Bose–Hubbard model on the zigzag chain at filling 1/4

Each site of the infinite zigzag chain (short bonds join i to i + 1, and long bonds i to i + 2) holds any number of bosons, n = b†b. A site has 2 short bonds and 2 long bonds.
H = −Σ_short K_ij − ½ Σ_long K_ij + Σ u_i, with K_ij = b_i†b_j + h.c. and u = 10n(n − 1).
Bound e, the lowest energy per site at mean density ⟨n⟩ = 1/4.

Bounds and percentage ranges are rounded outwards (lower ends down, upper ends up). Gaps and other percentages come from the printed numbers.

Anderson's bound writes H as a sum of overlapping cluster Hamiltonians h, each at least its lowest level. A chemical potential handles the density: replacing u by v = u + 3n shifts e by 0.75. Each h conserves N = Σ n, so small N can be diagonalized (levels at or near the minimum are rounded down, to certified floors). For the tail of large N, h is bounded by a sum of one-site floors, since ±K_ij ≤ n_i + n_j.
A short bond has h = −K₁₂ + (1/3)(v₁ + v₂). On |1, 1⟩, |2, 0⟩ (symmetrized) it is [2, −2; −2, 26/3]. For N = 0…2 the lowest levels are 0, −0.0001, 1.446. For whole n the floor is (10/3)n² − (10/3)n ≥ 0 on each end, so h ≥ 0 for all N.
A long bond has 1/2 times the h of a short bond.
So e ≥ −0.75 − 0.0001 − 0.0001 ≥ −0.751.

For the star of bonds around a site, let h be 0.5u + 1.18n at the centre, plus the mean of 0.27u + 0.64n − K over its 2 short neighbours, plus the mean of 0.23u + 0.2n − 0.5K over its 2 long neighbours. For N = 0…5 the lowest levels are 0, −0.1996, −0.199, −0.068, 0.255, 1.313. For whole n the floor is 5n² − 5.32n ≥ 2n − 2.32 on the centre, 1.35n² − 1.53n ≥ 2n − 2.18 on each of 2 tips and 1.15n² − 1.3n ≥ 2n − 2.15 on each of 2 tips, so h ≥ 2N − 10.98, which is at least 1.02 from N = 6 on. The stars add up to H with u replaced by u + 2.02n, so e ≥ −0.505 − 0.1996 ≥ −0.705.

Trial states bound e from above. The best Gutzwiller product of one-site states that was found has probabilities P(0), P(1), … ≈ 0.752, 0.247, 0.001, <0.001, … with |⟨b⟩| = 0.46. From its unrounded amplitudes, on-site energy 0.032 and hopping −0.6316 give e ≤ −0.599. Products of clusters of 2 sites, holding 1/2 of the short bonds, give −0.609. Matrix-product states of bond dimension 2, 4, 8 and 12 give −0.652, −0.657, −0.658 and −0.658.

In the table, a cluster's bonds first have equal weights within a class, each with its share of its ends. Then each u, n and bond gets its own weight. The chemical potential is optimized for every entry. Sectors up to the listed N are certified one by one, on symmetric states, which hold the lowest level by Perron–Frobenius. A double star is a bond and every bond that touches it. A star's rim is the bonds among its tips. 'With all neighbours' adds every adjacent site, and all bonds among them. Gaps from the reweighted bounds to −0.658 are relative to T = 0.675, the size of the hopping energy in the matrix-product state.
clusters | sites | N ≤ | states in the largest sector | e ≥ (equal) | e ≥ (reweighted) | gap | seconds
bonds | 2, 2 | 24 | 13 | −0.751 | −0.751 | 14% | 0.09
triangles | 3 | 4 | 9 | −0.751 | −0.751 | 14% | 0.03
two triangles on one bond | 4 | 5 | 28 | −0.751 | −0.751 | 14% | 0.04
stars | 5 | 6 | 80 | −0.722 | −0.705 | 7.0% | 0.08
stars with their rims | 5 | 6 | 110 | −0.702 | −0.700 | 6.2% | 0.1
6 consecutive sites | 6 | 7 | 396 | −0.688 | −0.685 | 4.0% | 0.2
double stars | 6, 7 | 7 | 868 | −0.694 | −0.682 | 3.6% | 0.5
triangles with all neighbours | 7 | 7 | 868 | −0.688 | −0.682 | 3.6% | 0.3
bonds with all neighbours | 6, 7 | 7 | 868 | −0.691 | −0.682 | 3.6% | 0.6
8 consecutive sites | 8 | 10 | 9752 | −0.692 | −0.681 | 3.4% | 2
9 consecutive sites | 9 | 11 | 37854 | −0.680 | −0.674 | 2.4% | 12
10 consecutive sites | 10 | 12 | 147070 | −0.677 | −0.670 | 1.8% | 81

Once averaged over the lattice's symmetries, a state has the same ⟨n⟩, ⟨u⟩ and ⟨K⟩ throughout each class, and reweighting exploits that. The optimum of the equally weighted 10 consecutive sites has these uncertified averages:
part | averages | its best share of the class's u or K
α: 2 sites of degree 2 | ⟨n⟩ = 0.27, ⟨u⟩ = 0.009 | 0.04
β: 2 sites of degree 3 | ⟨n⟩ = 0.28, ⟨u⟩ = 0.011 | 0.10
γ: 2 sites of degree 4 | ⟨n⟩ = 0.25, ⟨u⟩ = 0.014 | 0.22
δ: 2 sites of degree 4 | ⟨n⟩ = 0.23, ⟨u⟩ = 0.015 | 0.29
ε: 2 sites of degree 4 | ⟨n⟩ = 0.23, ⟨u⟩ = 0.014 | 0.35
2 short bonds α–β | ⟨K⟩ = 0.53 | 0.06
2 long bonds α–γ | ⟨K⟩ = 0.49 | 0.15
2 short bonds β–γ | ⟨K⟩ = 0.50 | 0.15
2 long bonds β–δ | ⟨K⟩ = 0.44 | 0.19
2 short bonds γ–δ | ⟨K⟩ = 0.45 | 0.26
2 long bonds γ–ε | ⟨K⟩ = 0.40 | 0.32
2 short bonds δ–ε | ⟨K⟩ = 0.43 | 0.34
2 long bonds δ–ε | ⟨K⟩ = 0.40 | 0.34
1 short bond ε–ε | ⟨K⟩ = 0.43 | 0.19
After reweighting, ⟨u⟩ = 0.015 on sites, ⟨K⟩ = 0.47 on short bonds and ⟨K⟩ = 0.44 on long bonds. Leaving the weights of n, of u or of the bonds unoptimized gives −0.674, −0.672 or −0.676. With all weights free, also making equivalent sites agree on every P(n) up to n = 4 adds nothing visible. At the reweighted optimum (−0.670) the 10-site cluster has N = 2 and 3 with weights 0.50 and 0.50, and P(n) ≈ 0.751, 0.248, 0.001, <0.001, … on a site of degree 4, against 0.751, 0.248, 0.001, <0.001, … in the matrix-product state. Thus −0.670 ≤ e ≤ −0.658, and the Gutzwiller bound is too high by 8.7% to 11% of T.

With the hopping scaled by s, using reweighted 8 consecutive sites:
s | e ≥ | Gutzwiller e ≤ | its largest |⟨b⟩|
1/4 | −0.168 | −0.143 | 0.44
1/2 | −0.337 | −0.291 | 0.45
3/4 | −0.509 | −0.443 | 0.45
5/4 | −0.856 | −0.759 | 0.46
3/2 | −1.031 | −0.921 | 0.47
2 | −1.386 | −1.253 | 0.47
As e is concave in s, the true hopping energy at s = 1 is at least (−1.386 + 0.658)/1 = −0.728 and at most (−0.658 + 0.168)/0.75 < −0.653.